Two bosons in a one-dimensional trap with a point barrier

Two identical bosons A of mass 1 move on a continuous line, each in a harmonic trap with ħ = ω = 1, at whose centre sits a fixed point barrier B. Pairs repel by gδ(x − x′), with g(AA) = 3 and g(AB) = 3. E is the third level of even parity.

Bounds are rounded outwards (lower ones down, upper ones up). Gaps come from the printed numbers.

In mass-scaled coordinates this is a plane oscillator, where a pair of reduced mass μ makes a δ line of strength γ = g√μ: 3√(1/2) = 2.1213 for AA and 3√1 = 3.0000 for AB. Each ordering fills a wedge of angle φ, with cos²φ = (1/2) × 1/1² = 1/2 (45.00°) for AAB and φ = 90° for ABA. Free levels are 1, 3, 3, 5, 5, 5, 7, 7, …, and hard cores on all three pairs give 3 + 180°/90.00° in ABA, so 3 ≤ E ≤ 5.

In the free states with (2, 0) and (0, 2) quanta along and across AA, √π V = 2.1213 × [[1, 0], [0, 1/2]] + 2 × 3.0000 × [[3/8, 3/8], [3/8, 3/8]] ≈ [[4.371, 2.250], [2.250, 3.311]], with eigenvalues 1.529 and 6.153, so first order estimates 3 + 6.153/√π = 6.471, beyond even the hard-core value.

Weinstein weakens each line by letting it act on only n Hermite modes. With G their free resolvent, each negative eigenvalue of 1/γ + G(ε) is a level lifted above ε. Take ε = 4.1 and the mode exp(−x²/2), which leaves 3.6 for the motion across. On one line G = Γ(−1.55)/2Γ(−1.05) = 0.0588. Between lines √π G = Σⱼ C(2j, j) 4⁻ʲ cos²ʲφ/(2j + 1 − ε):
AA and AB: −1/3.1 − (1/4)/1.1 + (3/32)/0.9 + (5/128)/2.9 + (35/2048)/4.9 + …, so the whole series gives G = −0.2409
AB and the other AB: −1/3.1, so G = −0.1820.
On AA and the normalized sum of the AB modes (whose coupling to AA gains √2), 1/γ + G = [[0.4714 + 0.0588, −0.3407], [−0.3407, 0.3333 + 0.0588 − 0.1820]], with eigenvalues −0.0063 and 0.747. Of three free levels under 4.1, two can stay, so E ≥ 4.1. At 4.15, [[0.560, −0.324], [−0.324, 0.243]] lifts zero of three, too few.

Rayleigh–Ritz with polynomials in each wedge's polar coordinates gives upper bounds. Gaps are relative to the shift from 3, about 1.53.
n | trial functions | lower | upper | gap | time
1 | hard cores | 4.10 | 5.00 | 59% | 40 ms
2 | hard cores | 4.19 | 5.00 | 53% | 50 ms
4 | 45 | 4.514 | 4.535 | 1.4% | 60 ms
8 | 91 | 4.5305 | 4.5345 | 0.26% | 80 ms
16 | 191 | 4.5334 | 4.5345 | 0.072% | 0.16 s
32 | 305 | 4.53412 | 4.53443 | 0.020% | 0.38 s
So 4.53412 ≤ E ≤ 4.53443. Eight modes give 4.243 without AA (whose trial ⟨V⟩ is 0.086) and 3.599 without AB (whose trial ⟨V⟩ is 0.382).

The same methods enclose the other low levels of this symmetry.
level | free | bounds (lower at n = 8) | all cores hard
lowest | 1 | [2.6196, 2.6209] | 1 + 180°/90.00° ≈ 3.000 in ABA
second | 3 | [3.77826, 3.77850] | 1 + 180°/45.00° ≈ 5.000 in AAB
fourth | 5 | [5.68112, 5.68181] | 3 + 180°/45.00° ≈ 7.000 in AAB
fifth | 5 | [6.40468, 6.40528] | 5 + 180°/90.00° ≈ 7.000 in ABA
sixth | 5 | [6.4582, 6.4661] | 1 + 540°/90.00° ≈ 7.000 in ABA

Scaling all couplings:
g(AA), g(AB) | lower at n = 16 | upper
0.3, 0.3 | 3.319973 | 3.320007
1.5, 1.5 | 4.13129 | 4.13209
6, 6 | 4.77064 | 4.77145
30, 30 | 4.95371 | 4.95422